22 free fermions in a floor plan of seven rectangles

· A B C
D E F ·
G · · ·

The lettered columns are 1, 1, 1 and 2 wide, and the rows, from the top, 2, 3 and 2 high. Spinless fermions fill the lowest 22 levels λₙ of the continuum −∇² in their union, which has hard walls. Bound each level and the total energy. Which level is sin πx sin πy?

Bounds are rounded outwards (lower ones down, upper ones up). Gaps and percentages come from the printed bounds.

With area 19, the Li–Yau bound on the sum is 2π×22²/19 ≥ 160.0. Cutting the region into rectangles, and freeing each side that isn't entirely wall, lowers every level. A rectangle's levels are π² times the sum of (half-waves/length)² along x and y:

piece | size | hard on | levels/π²
ABC | 4×2 | left, right, top | (1/4)² + (1/4)² = 1/8; (1/2)² + (1/4)² = 5/16; (1/4)² + (3/4)² = 5/8; (3/4)² + (1/4)² = 5/8; (1/2)² + (3/4)² = 13/16; 1 + (1/4)² = 17/16; (3/4)² + (3/4)² = 9/8; 1 + (3/4)² = 25/16; (1/4)² + (5/4)² = 13/8; (5/4)² + (1/4)² = 13/8; too high: (1/2)² + (5/4)² = 29/16
DEF | 3×3 | left, right | (1/3)² + 0 = 1/9; (1/3)² + (1/3)² = 2/9; (2/3)² + 0 = 4/9; (1/3)² + (2/3)² = 5/9; (2/3)² + (1/3)² = 5/9; (2/3)² + (2/3)² = 8/9; 1 + 0 = 1; (1/3)² + 1 = 10/9; 1 + (1/3)² = 10/9; (2/3)² + 1 = 13/9; 1 + (2/3)² = 13/9; too high: (4/3)² + 0 = 16/9
G | 1×2 | left, right, bottom | 1 + (1/4)² = 17/16; 1 + (3/4)² = 25/16; too high: 1 + (5/4)² = 41/16

Hard partitions raise every level:

piece | size | levels/π²
ABC | 4×2 | (1/4)² + (1/2)² = 5/16; (1/2)² + (1/2)² = 1/2; (3/4)² + (1/2)² = 13/16; (1/4)² + 1 = 17/16; (1/2)² + 1 = 5/4; 1 + (1/2)² = 5/4; (3/4)² + 1 = 25/16; (5/4)² + (1/2)² = 29/16; 1 + 1 = 2; too high: (1/4)² + (3/2)² = 37/16
DEF | 3×3 | (1/3)² + (1/3)² = 2/9; (1/3)² + (2/3)² = 5/9; (2/3)² + (1/3)² = 5/9; (2/3)² + (2/3)² = 8/9; (1/3)² + 1 = 10/9; 1 + (1/3)² = 10/9; (2/3)² + 1 = 13/9; 1 + (2/3)² = 13/9; (1/3)² + (4/3)² = 17/9; (4/3)² + (1/3)² = 17/9; 1 + 1 = 2; too high: (2/3)² + (4/3)² = 20/9
G | 1×2 | 1 + (1/2)² = 5/4; 1 + 1 = 2; too high: 1 + (3/2)² = 13/4

Crouzeix–Raviart levels μₙ on triangles of diameter at most h give 1/λₙ ≤ 1/μₙ + (0.1893h)² (Liu). This proves λ₂₄ ≥ 20.6, which lets the Lehmann–Goerisch method turn 23 piecewise polynomial Ritz functions into lower bounds. Level by level, there are four lower bounds and two upper ones:

n | ≥ cut | ≥ enclosing 5×7 box | ≥ Liu | ≥ Lehmann | ≤ Ritz | ≤ partitioned
1 | 1.09 | 0.59 | 1.81 | 1.8307 | 1.8308 | 2.20
2 | 1.23 | 1.20 | 2.63 | 2.6472 | 2.6473 | 3.09
3 | 2.19 | 1.78 | 4.00 | 4.0273 | 4.0274 | 4.94
4 | 3.08 | 2.20 | 5.05 | 5.0840 | 5.0841 | 5.49
5 | 4.38 | 2.38 | 5.35 | 5.3912 | 5.3913 | 5.49
6 | 5.48 | 3.39 | 7.02 | 7.0925 | 7.0926 | 8.02
7 | 5.48 | 3.61 | 7.63 | 7.7185 | 7.7187 | 8.78
8 | 6.16 | 3.75 | 8.75 | 8.8444 | 8.8445 | 10.49
9 | 6.16 | 4.35 | 9.65 | 9.7976 | 9.7978 | 10.97
10 | 8.01 | 4.80 | 10.44 | 10.5695 | 10.5696 | 10.97
11 | 8.77 | 5.36 | 11.01 | 11.1468 | 11.1469 | 12.34
12 | 9.86 | 5.43 | 11.67 | 11.8205 | 11.8207 | 12.34
13 | 10.48 | 6.51 | 11.72 | 11.8678 | 11.8679 | 12.34
14 | 10.48 | 6.61 | 12.77 | 12.9419 | 12.9422 | 14.26
15 | 10.96 | 6.77 | 13.38 | 13.5749 | 13.5752 | 14.26
16 | 10.96 | 7.12 | 14.27 | 14.4696 | 14.4699 | 15.43
17 | 11.10 | 7.64 | 15.37 | 15.6244 | 15.6251 | 17.89
18 | 14.25 | 8.12 | 16.08 | 16.3725 | 16.3743 | 18.65
19 | 14.25 | 8.58 | 17.15 | 17.4487 | 17.4502 | 18.65
20 | 15.42 | 8.83 | 17.62 | 17.9544 | 17.9561 | 19.74
21 | 15.42 | 9.53 | 18.26 | 18.6011 | 18.6025 | 19.74
22 | 16.03 | 10.07 | 19.39 | 19.7284 | 19.7398 | 19.74

Below, bracketing sums the cut and partitioned columns, and the finer Liu row and the last row sum theirs. The other rows are separate runs. Rows with a polynomial degree use Lehmann–Goerisch and Ritz, on meshes that are plain or graded towards the re-entrant corners. Liu's totals are compared with the last upper bound.

method | size | total ≥ | total ≤ | gap/upper | time
bracketing | 3 and 3 pieces | 191 | 266 | 28% | –
Liu, h = 0.56 | 502 edges | 199.9 | – | 18% | 90 ms
Liu, h = 0.14 | 8344 edges | 241.0 | – | 1.5% | 1.4 s
degree 2 | 151 functions | no bound, as Ritz value 23 is 23.20 | 262.3 | – | 10 ms
degree 3 | 358 functions | 230 | 246 | 6.5% | 40 ms
degree 3, graded | 700 functions | 235 | 246 | 4.5% | 80 ms
degree 5, graded | 2976 functions | 244.553 | 244.575 | 0.0090% | 0.3 s

The function sin πx sin πy vanishes on every grid line, so 2π² = 19.739… is an exact level. Only the enclosure of λ₂₂ contains it, and λ₂₃ ≥ 19.8184, so it is that level, and simple. It has 19 nodal domains, where Courant's theorem allows 22.